The fourth gap of the optical superlattice −0.6 cos 2x + 1.5 cos 6x + 0.6 cos 8x

An atom on the infinite line has H = −d²/dx² + V with V = −0.6 cos 2x + 1.5 cos 6x + 0.6 cos 8x, of period π, in recoil units. Bound the gap between bands 4 and 5.

Bounds are rounded outwards (lower ones down, upper ones up). Percentages, and bounds on the gap for this V, come from the printed numbers.

V is even, so by Floquet theory gap n lies between the levels aₙ and bₙ that grow out of cos nx and sin nx. Here they are a₄ and b₄, of period π. Subdividing the period proves V ≥ v = −2.28, against −2.7 from the amplitudes alone.

a₄ is the third level among 1, cos 2x, cos 4x, …, where
V × 1 = −0.6 cos 2x + 1.5 cos 6x + 0.6 cos 8x
V cos 2x = −0.3 + 0.45 cos 4x + 0.3 cos 6x + 0.75 cos 8x + 0.3 cos 10x
V cos 4x = 0.45 cos 2x + 0.3 cos 4x − 0.3 cos 6x + 0.75 cos 10x + 0.3 cos 12x
Twice the mean of f(H − E)g, for f and g up to cos 4x, is the matrix

  [−2E, −0.6, 0]
  [−0.6, 4 − E, 0.45]
  [0, 0.45, 16.3 − E]

At E = 16.317 its pivots in Gaussian elimination (exact in sign) are −32.6, −12.3 and −0.000545. As three are negative, min–max gives a₄ < 16.317. On the omitted waves H − E ≥ q² + v − E, where q ≥ 6 is the wave number. So the Schur complement is at least the matrix minus Σ uuᵀ/(q² + v − E), with u each wave's column of couplings. For the lower bound take E = 16.303:

omitted | u | denominator
cos 6x | (1.5, 0.3, −0.3) | 36 − 2.28 − 16.303 = 17.417
cos 8x | (0.6, 0.75, 0) | 64 − 2.28 − 16.303 = 45.417
cos 10x | (0, 0.3, 0.75) | 100 − 2.28 − 16.303 = 81.417
cos 12x | (0, 0, 0.3) | 144 − 2.28 − 16.303 = 125.417

The entries that change are
(1, 1): −32.606 − 2.25/17.417 − 0.36/45.417 ≈ −32.743111
(1, 2): −0.6 − 0.45/17.417 − 0.45/45.417 ≈ −0.635745
(1, 3): 0 + 0.45/17.417 ≈ 0.025837
(2, 2): −12.303 − 0.09/17.417 − 0.5625/45.417 − 0.09/81.417 ≈ −12.321658
(2, 3): 0.45 + 0.09/17.417 − 0.225/81.417 ≈ 0.452404
(3, 3): −0.003 − 0.09/17.417 − 0.5625/81.417 − 0.09/125.417 ≈ −0.015794

The pivots become −32.7, −12.3 and 0.000817. As only two are negative, a₄ ≥ 16.303.

b₄ is the second level among sin 2x, sin 4x, sin 6x, …, where
V sin 2x = −1.05 sin 4x − 0.3 sin 6x + 0.75 sin 8x + 0.3 sin 10x
V sin 4x = −1.05 sin 2x − 0.3 sin 4x − 0.3 sin 6x + 0.75 sin 10x + 0.3 sin 12x
V sin 6x = −0.3 sin 2x − 0.3 sin 4x − 0.3 sin 8x + 0.75 sin 12x + 0.3 sin 14x
Up to sin 6x the matrix is

  [4 − E, −1.05, −0.3]
  [−1.05, 15.7 − E, −0.3]
  [−0.3, −0.3, 36 − E]

At E = 15.79 its pivots are −11.8, 0.00351 and −1.05. As two are negative, b₄ < 15.79. For the lower bound take E = 15.782:

omitted | u | denominator
sin 8x | (0.75, 0, −0.3) | 64 − 2.28 − 15.782 = 45.938
sin 10x | (0.3, 0.75, 0) | 100 − 2.28 − 15.782 = 81.938
sin 12x | (0, 0.3, 0.75) | 144 − 2.28 − 15.782 = 125.938
sin 14x | (0, 0, 0.3) | 196 − 2.28 − 15.782 = 177.938

The entries that change are
(1, 1): −11.782 − 0.5625/45.938 − 0.09/81.938 ≈ −11.79534
(1, 2): −1.05 − 0.225/81.938 ≈ −1.05275
(1, 3): −0.3 + 0.225/45.938 ≈ −0.29510
(2, 2): −0.082 − 0.5625/81.938 − 0.09/125.938 ≈ −0.08958
(2, 3): −0.3 − 0.225/125.938 ≈ −0.30179
(3, 3): 20.218 − 0.09/45.938 − 0.5625/125.938 − 0.09/177.938 ≈ 20.21107

The pivots become −11.8, 0.00438 and 2.89. As only one is negative, b₄ ≥ 15.782.

So 0.513 ≤ a₄ − b₄ ≤ 0.535. With other numbers of waves in each sector:

waves | b₄ | a₄ | uncertainty/gap | time
3 | [15.7826, 15.7899] | [16.303, 16.317] | 4.1% | 2 ms
4 | [15.7826, 15.7898] | [16.3043, 16.3123] | 2.9% | 2 ms
5 | [15.78279, 15.78357] | [16.3043, 16.3122] | 1.7% | 2 ms
6 | [15.78280597, 15.78280639] | [16.30449, 16.30529] | 0.15% | 2 ms
7 | [15.78280597, 15.78280620] | [16.30451192, 16.30451234] | 0.00012% | 3 ms

The gap therefore lies in [0.52170572, 0.52170637]. Against a₄ ≈ 16.304512, the upper bound from three waves, 16.316457, is 0.011945 too high and the lower one, 16.303815, is 0.000697 too low. Using the smallest denominator throughout would leave it 0.031189 too low. Aronszajn's projection of V − v on the same waves leaves it 0.000487 too low.

Perturbatively, a₄ − b₄ is about twice the amplitude for scattering from wave number −4 to 4. Keeping only forward steps:
−4 → −2 → 0 → 2 → 4: (−0.3)×(−0.3)×(−0.3)×(−0.3)/(12×16×12) ≈ 3.52×10⁻⁶
−4 → −2 → 4: (−0.3)×0.75/12 ≈ −0.0188
−4 → 2 → 4: 0.75×(−0.3)/12 ≈ −0.0188
−4 → 4: 0.3
Twice their sum is about 0.525, which is 1.01 times the true value.

Changing one amplitude:

amplitude of cos 8x | a₄ − b₄
−0.6 | [−0.671, −0.670]
0 | [−0.0743, −0.0742]
0.3 | [0.223, 0.224]
0.6 | [0.521, 0.522]
1.2 | [1.11, 1.12]
1.8 | [1.71, 1.72]

The change of sign proves that gap 4 closes for some amplitude between 0 and 0.3.